The vorticity at which a superconducting ring nucleates in a non-uniform field

The linearized Ginzburg–Landau operator H = (−i∇ − A)² acts on the continuum ring 1/3 < r < 1, with ψ = 0 at r = 1/3 and ∂ψ/∂r = 0 at r = 1. The field is B = 12r², in the hole too, plus a line of 2/3 flux quanta at the centre, so A_φ = (2/3)/r + 3r³. Which angular factor e^(imφ) has the lowest level E, and what is E?

Bounds are rounded outwards (lower ones down, upper ones up). Gaps come from the printed numbers.

The enclosed flux is Φ = 2/3 + 3r⁴ quanta, and sector m has the potential (m − Φ)²/r². Since 19/27 ≤ Φ ≤ 11/3, any m < 0 or m > 4 has a higher potential everywhere than the nearer of those two, and can't be lowest. Put r = 1/3 + (2/3)x and call the radial function f(x). For f > 0 obeying the boundary conditions, a sector's lowest level lies within the range of Hf/f (Barta). When its numerator and denominator are expanded in x^j(1 − x)^(n − j), with n the larger degree, Hf/f is a weighted mean of the ratios of their coefficients. Numerical solutions suggest separating the sectors at 5.4.

m = 2: Hf = [−(729 + 2916x + 2916x²)f″ − (1458 + 2916x)f′ + (4900 − 2240x − 6464x² − 7424x³ − 128x⁴ + 7168x⁵ + 7168x⁶ + 4096x⁷ + 1024x⁸)f]/(324 + 1296x + 1296x²), with f′(1) = 0.
  f = x(11 − 11x + 23x² − 52x³ + 74x⁴ − 68x⁵ + 36x⁶ − 8x⁷), f′ = 11 − 22x + 69x² − 208x³ + 370x⁴ − 408x⁵ + 252x⁶ − 64x⁷,
  Hf/f = (8725 + 825x + 253276x² − 629374x³ + 228660x⁴ + 1217612x⁵ − 1755328x⁶ + 700528x⁷ + 19456x⁸ + 16896x⁹ − 45824x¹⁰ + 10752x¹¹ − 1024x¹² + 10240x¹³ + 2048x¹⁴ − 4096x¹⁵)/(1782 + 5346x + 3726x² − 648x³ − 6804x⁴ + 3240x⁵ + 9720x⁶ − 22032x⁷ + 18144x⁸ − 5184x⁹).
The ratios are 8725/1782 ≈ 4.90, 131700/32076 ≈ 4.11, 1180951/265680 ≈ 4.45, 6708164/1345086 ≈ 4.99, 24641625/4654422 ≈ 5.29, 61658124/11653956 ≈ 5.29, 110947427/21811032 ≈ 5.09, 150472948/31084398 ≈ 4.84, 159137295/34030530 ≈ 4.68, 132885900/28626372 ≈ 4.64, 86356341/18350064 ≈ 4.71, 42025644/8801946 ≈ 4.77, 14471811/3060018 ≈ 4.73, 3275316/729324 ≈ 4.49, 451089/106920 ≈ 4.22, 33372/7290 ≈ 4.58, all below 5.4.

m = 0: Hf = [−(729 + 2916x + 2916x²)f″ − (1458 + 2916x)f′ + (1444 + 1216x + 3904x² + 6400x³ + 6784x⁴ + 7168x⁵ + 7168x⁶ + 4096x⁷ + 1024x⁸)f]/(324 + 1296x + 1296x²).
  f = x(3 − 3x + x²), f′ = 3 − 6x + 3x²,
  Hf/f = (8727 + 6219x − 8368x² + 4352x³ + 2528x⁴ + 3776x⁵ + 3392x⁶ − 1024x⁷ − 1024x⁸ + 512x⁹ + 512x¹⁰)/(486 + 1458x + 162x² − 1296x³ + 648x⁴).
The ratios are 8727/486 ≈ 17.96, 93489/6318 ≈ 14.80, 440318/35154 ≈ 12.53, 1208532/110808 ≈ 10.91, 2153754/220644 ≈ 9.76, 2624526/291924 ≈ 8.99, 2243016/261468 ≈ 8.58, 1354212/157464 ≈ 8.60, 565623/61398 ≈ 9.21, 149769/14094 ≈ 10.63, 19602/1458 ≈ 13.44, all above 5.4.

m = 1: Hf = [−(729 + 2916x + 2916x²)f″ − (1458 + 2916x)f′ + (256 − 512x − 1280x² − 512x³ + 3328x⁴ + 7168x⁵ + 7168x⁶ + 4096x⁷ + 1024x⁸)f]/(324 + 1296x + 1296x²).
  f = x(11 − 11x + 10x² − 14x³ + 12x⁴ − 5x⁵ + x⁶), f′ = 11 − 22x + 30x² − 56x³ + 60x⁴ − 30x⁵ + 7x⁶,
  Hf/f = (11614 + 11814x + 64124x² − 12521x³ − 192299x⁴ + 219909x⁵ − 57490x⁶ − 4480x⁷ − 10624x⁸ − 896x⁹ + 3200x¹⁰ + 3072x¹¹ − 512x¹² − 512x¹³ + 512x¹⁴)/(1782 + 5346x + 1620x² − 2916x³ − 648x⁴ − 2106x⁵ + 4698x⁶ − 2592x⁷ + 648x⁸).
The ratios are 11614/1782 ≈ 6.52, 174410/30294 ≈ 5.76, 1274580/233280 ≈ 5.46, 5905955/1082160 ≈ 5.46, 18906572/3386934 ≈ 5.58, 43413782/7577388 ≈ 5.73, 73025111/12508992 ≈ 5.84, 91162794/15491736 ≈ 5.88, 85053402/14475834 ≈ 5.88, 59328378/10167606 ≈ 5.84, 30666078/5292216 ≈ 5.79, 11462283/1983528 ≈ 5.78, 2940948/507546 ≈ 5.79, 465102/79704 ≈ 5.84, 34911/5832 ≈ 5.99, all above 5.4.

m = 3: Hf = [−(729 + 2916x + 2916x²)f″ − (1458 + 2916x)f′ + (15376 − 3968x − 11648x² − 14336x³ − 3584x⁴ + 7168x⁵ + 7168x⁶ + 4096x⁷ + 1024x⁸)f]/(324 + 1296x + 1296x²).
  f = x(3 − 3x + 13x² − 35x³ + 66x⁴ − 90x⁵ + 77x⁶ − 36x⁷ + 7x⁸), f′ = 3 − 6x + 39x² − 140x³ + 330x⁴ − 540x⁵ + 539x⁶ − 288x⁷ + 63x⁸,
  Hf/f = (3381 − 585x + 151118x² − 663404x³ + 1263031x⁴ − 345431x⁵ − 1921726x⁶ + 2304713x⁷ − 706502x⁸ − 58688x⁹ − 71744x¹⁰ + 84992x¹¹ − 16128x¹² + 7680x¹³ − 9216x¹⁴ − 4096x¹⁵ + 3584x¹⁶)/(486 + 1458x + 2106x² + 810x³ − 3564x⁴ + 5508x⁵ − 3078x⁶ − 14256x⁷ + 27702x⁸ − 18792x⁹ + 4536x¹⁰).
The ratios are 3381/486 ≈ 6.96, 53511/9234 ≈ 5.79, 548063/82296 ≈ 6.66, 3284183/455544 ≈ 7.21, 12277762/1746522 ≈ 7.03, 32042064/4905522 ≈ 6.53, 64492446/10432314 ≈ 6.18, 105910659/17126316 ≈ 6.18, 141517876/21909366 ≈ 6.46, 148130043/21875022 ≈ 6.77, 116773551/16959780 ≈ 6.89, 67457025/10093896 ≈ 6.68, 28153098/4522230 ≈ 6.23, 8500086/1475982 ≈ 5.76, 1880172/331290 ≈ 5.68, 286173/45684 ≈ 6.26, 20979/2916 ≈ 7.19, all above 5.4.

m = 4: Hf = [−(729 + 2916x + 2916x²)f″ − (1458 + 2916x)f′ + (31684 − 5696x − 16832x² − 21248x³ − 7040x⁴ + 7168x⁵ + 7168x⁶ + 4096x⁷ + 1024x⁸)f]/(324 + 1296x + 1296x²).
  f = x(2 − 2x + 2x² − x³), f′ = 2 − 4x + 6x² − 4x³,
  Hf/f = (16571 − 21606x + 7358x² − 1313x³ + 112x⁴ + 688x⁵ + 1792x⁶ + 3808x⁷ + 256x⁸ − 256x⁹ − 512x¹⁰ − 256x¹¹)/(162 + 486x + 162x² − 81x³ + 324x⁴ − 324x⁵).
The ratios are 16571/162 ≈ 102.29, 160675/2268 ≈ 70.84, 702703/13932 ≈ 50.44, 1826854/49977 ≈ 36.55, 3130206/117288 ≈ 26.69, 3701322/190188 ≈ 19.46, 3072942/218052 ≈ 14.09, 1793376/176742 ≈ 10.15, 737127/98982 ≈ 7.45, 221211/36288 ≈ 6.10, 50787/7776 ≈ 6.53, 6642/729 ≈ 9.11, all above 5.4.

So the ground state has m = 2. Polynomials fitted to flatten Hf/f about the numerical energies, checked exactly, for it and for m = 1, which lies about 1.17 higher:
degree | E ≥ | E ≤ | m = 1 level ≥ | ≤ | E's gap/splitting | seconds
3 | 2 | 29 | 4.8 | 14.3 | 23 | 0.01
4 | −1 | 17 | 3.7 | 11.5 | 15 | 0.01
6 | 3.5 | 6.1 | 5.46 | 6.26 | 2.2 | 0.02
8 | 4.49 | 4.82 | 5.783 | 5.869 | 0.28 | 0.03
11 | 4.643 | 4.656 | 5.8230 | 5.8253 | 0.011 | 0.02
15 | 4.64936 | 4.64948 | 5.824099 | 5.824116 | 1.0e-4 | 0.05
20 | 4.64942333 | 4.64942362 | 5.824107491 | 5.824107523 | 2.5e-7 | 0.1

The candidate sectors' lowest levels are about 10.340 (m = 0), 5.8241 (m = 1), 4.6494 (m = 2), 6.399 (m = 3) and 10.662 (m = 4).

The lowest sector as B is scaled, with the flux line fixed:
factor | m | lower | upper
0.3 | 1 | 3.6237 | 3.6238
0.55 | 1 | 4.0344 | 4.0345
0.85 | 2 | 4.4673 | 4.4674
1 | 2 | 4.6494 | 4.6495
1.1 | 2 | 4.8560 | 4.8561